Relaxation rate of a facilitated spin chain

In equilibrium the sites of an infinite chain independently hold 0 or 1, with probabilities 1/5 and 4/5. Site i is redrawn at rate 1 if at least one of the sets {i + 2}, {i + 3} and {i − 1, i + 1} holds only 1's, and is frozen otherwise. Bound the generator's gap Δ.

All bounds are rounded outwards (lower ones down, upper ones up). The percentage width comes from the printed bounds, as does the percentage after “at least”, which is rounded down.

Minus the generator is H = Σhᵢ, where hᵢ = g(1 − average over site i), and the rate g depends on the context, which is written with a dot for that site. A site with 111 on its right is always mobile, so that string can spread to free any site, and only constants are invariant.

On 2 free sites (in parentheses) between fixed ones, the nonzero blocks of H are
0(00,01)001 (and 2 more with this spectrum): [[4,−4], [−1,1]]/5, eigenvalues 0, 1
0(00,01,10,11)010 (and 9 more with this spectrum): [[8,−4,−4,0], [−1,5,0,−4], [−1,0,5,−4], [0,−1,−1,2]]/5, eigenvalues 0, 1 (×2), 2
0(00,01,10,11)100 (and 2 more with this spectrum): [[4,0,−4,0], [0,4,0,−4], [−1,0,5,−4], [0,−1,−1,2]]/5, characteristic polynomial x(x − 1)(5x² − 10x + 4), eigenvalues 0, (5 − √5)/5, 1, (5 + √5)/5

On 3 free sites, the slowest blocks of H are
0(000,001,010,011,100,101,110,111)001: [[4,−4,0,0,0,0,0,0], [−1,5,0,0,0,−4,0,0], [0,0,4,−4,0,0,0,0], [0,0,−1,5,0,0,0,−4], [0,0,0,0,4,−4,0,0], [0,−1,0,0,−1,6,0,−4], [0,0,0,0,0,0,4,−4], [0,0,0,−1,0,−1,−1,3]]/5, characteristic polynomial x(x − 1)(5x² − 10x + 4)(125x⁴ − 500x³ + 675x² − 360x + 64), eigenvalues 0, 0.376, (5 − √5)/5, 0.641, 1, …
1(000,001,010,011,100,101,110,111)001: [[4,−4,0,0,0,0,0,0], [−1,5,0,0,0,−4,0,0], [0,0,8,−4,0,0,−4,0], [0,0,−1,5,0,0,0,−4], [0,0,0,0,4,−4,0,0], [0,−1,0,0,−1,6,0,−4], [0,0,−1,0,0,0,5,−4], [0,0,0,−1,0,−1,−1,3]]/5, characteristic polynomial x(x − 1)²(625x⁵ − 3750x⁴ + 8375x³ − 8550x² + 3916x − 640), eigenvalues 0, 0.381, 0.623, 1 (×2), 1.21, …

Upper bounds. A test function Σₓe^(ikx)uₓ gives Δ ≤ f/S, its Dirichlet form over its variance, per site. Below, [w] is 1 where the string w occurs and 0 elsewhere. For u = [0] at k = 0, f sums probability × rate × |change|² over one direction of each move that contributes: (1→0)001 16/625 × 1/5 × 1; (1→0)01 16/125 × 1/5 × 1; (1→0)11 64/125 × 1/5 × 1; 0(1→0)101 64/3125 × 1/5 × 1; 1(1→0)10 64/625 × 1/5 × 1. S is the Fourier sum of the covariances at all distances, and both come from unrounded values. The best few distinct bounds from each length of string, with k the best multiple of π/2 or π/3 for each u:
u | mean | covariance at distance 0, 1, … | k | S | f | Δ ≤
[0] | 1/5 | 4/25 | 0 | 4/25 | 2464/15625 | 616/625
[01] | 4/25 | 84/625, −16/625 | π | 116/625 | 3232/15625 | 808/725
[11] | 16/25 | 144/625, 64/625 | 0 | 272/625 | 7168/15625 | 448/425
[101] | 16/125 | 0.112, −256/15625, 64/15625 | π | 2384/15625 | 2512/15625 | 157/149
[111] | 64/125 | 0.250, 0.147, 0.0655 | 0 | 2112/3125 | 59776/78125 | 934/825
[1111] | 256/625 | 0.242, 0.160, 0.0944, 0.0419 | 0 | 0.834 | 1.01 | 1.22
[11111] | 1024/3125 | 0.220, 0.155, 0.102, 0.0604, … | 0 | 0.909 | 1.19 | 1.31
[111111] | 0.262 | 0.193, 0.141, 0.0991, 0.0655, … | 0 | 0.9162 | 1.283 | 1.41
Optimizing u on 2, 3, 7, 9 sites (2, 4, 64, 256 parameters, 0.3 s) gives Δ ≤ 0.985, 0.984, 0.967, 0.967 at k = 0.

Lower bounds. Let εₘ be the least nonzero level of m consecutive terms with the worst fixed boundary. Terms more than 3 apart commute, so their products are ≥ 0, and ‖h‖ ≤ 1. Squaring the block and adding its translates, as Knabe did, then gives Δ ≥ (mεₘ − 3²)/(m − 3), which no length below makes positive. More flexibly, a semidefinite program makes Σᵢⱼhᵢhⱼ/(m − |i − j|) − γΣhᵢ/m + Y⊗1 − 1⊗Y ≥ 0 on the block, where Y acts on the excited states of m − 1 terms, within each class of strings that they connect. Over all translates Y cancels and only distant products are missing, so H² ≥ γH and Δ ≥ γ.
m | largest matrix | εₘ ≥ | that boundary | unknowns in Y | γ | seconds
4 | 16 | 0.3803 | 0…001 | 405 | 0.552 | 0.2
5 | 32 | 0.3803 | 0…001 | 1749 | 0.552 | 1
6 | 64 | 0.3803 | 0…001 | 7253 | 0.552 | 62
7 | 128 | 0.3803 | 0…001 | – | not run | 0.1
8 | 256 | 0.3803 | 0…001 | – | not run | 0.5

What mattered at m = 5. Each version of that inequality is limited by a worst block state (uncertified), whose products at distance 0, 1, … add up to about the best γ, in units of its energy. With Y = 0 it has ≈0, 21, 12, 1, 66% of its energy on successive terms, whereas Y forces equal shares.
version | % of its energy in the leading contexts | products by distance | γ
Y = 0 | 0·001: 71, 1·001: 14, 0·010: 10, 1·010: 2, the rest: 3 | 1.000, 0.268, −0.355, −0.802, 0.0002 | 0.111
no products beyond distance 3 | 1·100: 50, 1·010: 32, 0·010: 8, 1·110: 8, the rest: 2 | 1.000, −0.447, ≈0, ≈0 | 0.552
full | 1·100: 50, 1·010: 32, 0·010: 8, 1·110: 8, the rest: 2 | 1.000, −0.447, ≈0, ≈0, ≈0 | 0.552

So 0.552 ≤ Δ ≤ 0.967, a width of 43% of the upper bound. The level ε₈ ≤ 0.3804, with ≈0, ≈0, ≈0, ≈0, ≈0, 37, 40, 23% of its energy on successive terms (averaged over its degenerate states), lies at least 31% below Δ: the ends put it inside the bulk gap.